Bazley's bounds for two particles on a 3-sphere, with dipolar repulsion

Two spin-½ fermions on the surface of a 3-sphere in ℝ⁴ have H = −½(∇₁² + ∇₂²) + V, with V = 5/r³ along the chord r, for unit radius. E is the second level of symmetry ³D°, whose states are functions of r times (x₁y₂ − x₂y₁)(z₁ + z₂) + (x₁z₂ − x₂z₁)(y₁ + y₂).

Bounds are rounded outwards (lower ones down, upper ones up). Gaps come from the printed numbers.

Write the state as f(r) times the free state with orbital momenta 1 and 2. On f, H = 11/2 + K + V, and means ⟨…⟩ have the weight r⁴(4 − r²)^(5/2) on [0, 2]. Here Krᵏ = ¼k(k + 10) rᵏ − k(k + 3) rᵏ⁻², so Kr² = −10 + 6r² and Kr⁴ = −28r² + 14r⁴. ⟨Krᵏ⟩ = 0 and ⟨r⟩ = μ = (8192/2079)/π ≈ 1.254254 give ⟨r⁻³⟩ = (99/128)μ, ⟨r⁻¹⟩ = (11/16)μ, ⟨r²⟩ = 5/3, ⟨r³⟩ = (24/13)μ, ⟨r⁴⟩ = 10/3, ⟨r⁵⟩ = (256/65)μ, ⟨r⁶⟩ = 15/2, ⟨r⁷⟩ = (2048/221)μ, ⟨r⁸⟩ = 55/3, ⟨r⁹⟩ = (98304/4199)μ and ⟨r¹¹⟩ = (262144/4199)μ.

K has eigenfunctions f₀ = 1, f₁ = 1 − (3/5)r² and f₂ = 1 − (7/5)r² + (2/5)r⁴, at 0, 6 and 14, and ⟨f₁²⟩ = ⟨1 − (6/5)r² + (9/25)r⁴⟩ = 1 − 2 + 6/5 = 1/5 and ⟨f₂²⟩ = ⟨1 − (14/5)r² + (69/25)r⁴ − (28/25)r⁶ + (4/25)r⁸⟩ = 1 − 14/3 + 46/5 − 42/5 + 44/15 = 1/15. If P projects on the first n, Schwarz's inequality gives Bazley's V ≥ P(PV⁻¹P)⁻¹P. K plus this smaller operator is an n × n matrix with all other levels untouched, so its levels are lower bounds. V⁻¹ = r³/5 needs
⟨f₀|r³|f₀⟩ = ⟨r³⟩ = (24/13)μ
⟨f₀|r³|f₁⟩ = ⟨r³ − (3/5)r⁵⟩ = (24/13)μ − (768/325)μ = −(168/325)μ
⟨f₁|r³|f₁⟩ = ⟨r³ − (6/5)r⁵ + (9/25)r⁷⟩ = (24/13)μ − (1536/325)μ + (18432/5525)μ = (504/1105)μ
⟨f₀|r³|f₂⟩ = ⟨r³ − (7/5)r⁵ + (2/5)r⁷⟩ = (24/13)μ − (1792/325)μ + (4096/1105)μ = (216/5525)μ
⟨f₁|r³|f₂⟩ = ⟨r³ − 2r⁵ + (31/25)r⁷ − (6/25)r⁹⟩ = (24/13)μ − (512/65)μ + (63488/5525)μ − (589824/104975)μ = −(16632/104975)μ
⟨f₂|r³|f₂⟩ = ⟨r³ − (14/5)r⁵ + (69/25)r⁷ − (28/25)r⁹ + (4/25)r¹¹⟩ = (24/13)μ − (3584/325)μ + (141312/5525)μ − (2752512/104975)μ + (1048576/104975)μ = (264/1615)μ.
Normalized, V⁻¹ ≈ [[0.4631, −0.2900, 0.03798], [−0.2900, 0.5721, −0.3442], [0.03798, −0.3442, 0.6151]], which is inverted before rounding.
For n = 2, inverting and adding K gives [[3.1631, 1.6032], [1.6032, 8.5606]], with second eigenvalue 5.86185 + √(2.69875² + 1.6032²) ≈ 9.001 < 14, so E − 11/2 ≥ 9.000.
For n = 3, inverting and adding K gives [[3.6968, 2.6177, 1.2365], [2.6177, 10.4888, 2.3502], [1.2365, 2.3502, 16.8646]], with second eigenvalue 10.331 < 24, so E − 11/2 ≥ 10.330.

From above, ⟨1/r³ − (3/5)/r⟩ = (99/128)μ − (33/80)μ = (231/640)μ and ⟨1/r³ − (6/5)/r + (9/25)r⟩ = (99/128)μ − (33/40)μ + (9/25)μ = (987/3200)μ give the Ritz matrix [[4.8504, 5.0614], [5.0614, 15.6715]], with second eigenvalue 10.26095 + √(5.41055² + 5.0614²) ≈ 17.670. Here are the bounds on E − 11/2, with gaps relative to V's shift of this level, about 4.53.
n | lower | upper | gap
2 | 9.000 | 17.670 | 191%
3 | 10.330 | 10.612 | 6.2%
4 | 10.501 | 10.539 | 0.84%
8 | 10.53092 | 10.53187 | 0.021%
16 | 10.531149 | 10.531196 | 0.0010%
32 | 10.531177471 | 10.531177494 | 5.1×10⁻⁷%
Inner projections and Rayleigh–Ritz on 16 powers of r, odd ones included (0.12 s), give 10.531177475 ≤ E − 11/2 ≤ 10.531177499. Altogether 16.031177475 ≤ E ≤ 16.031177494.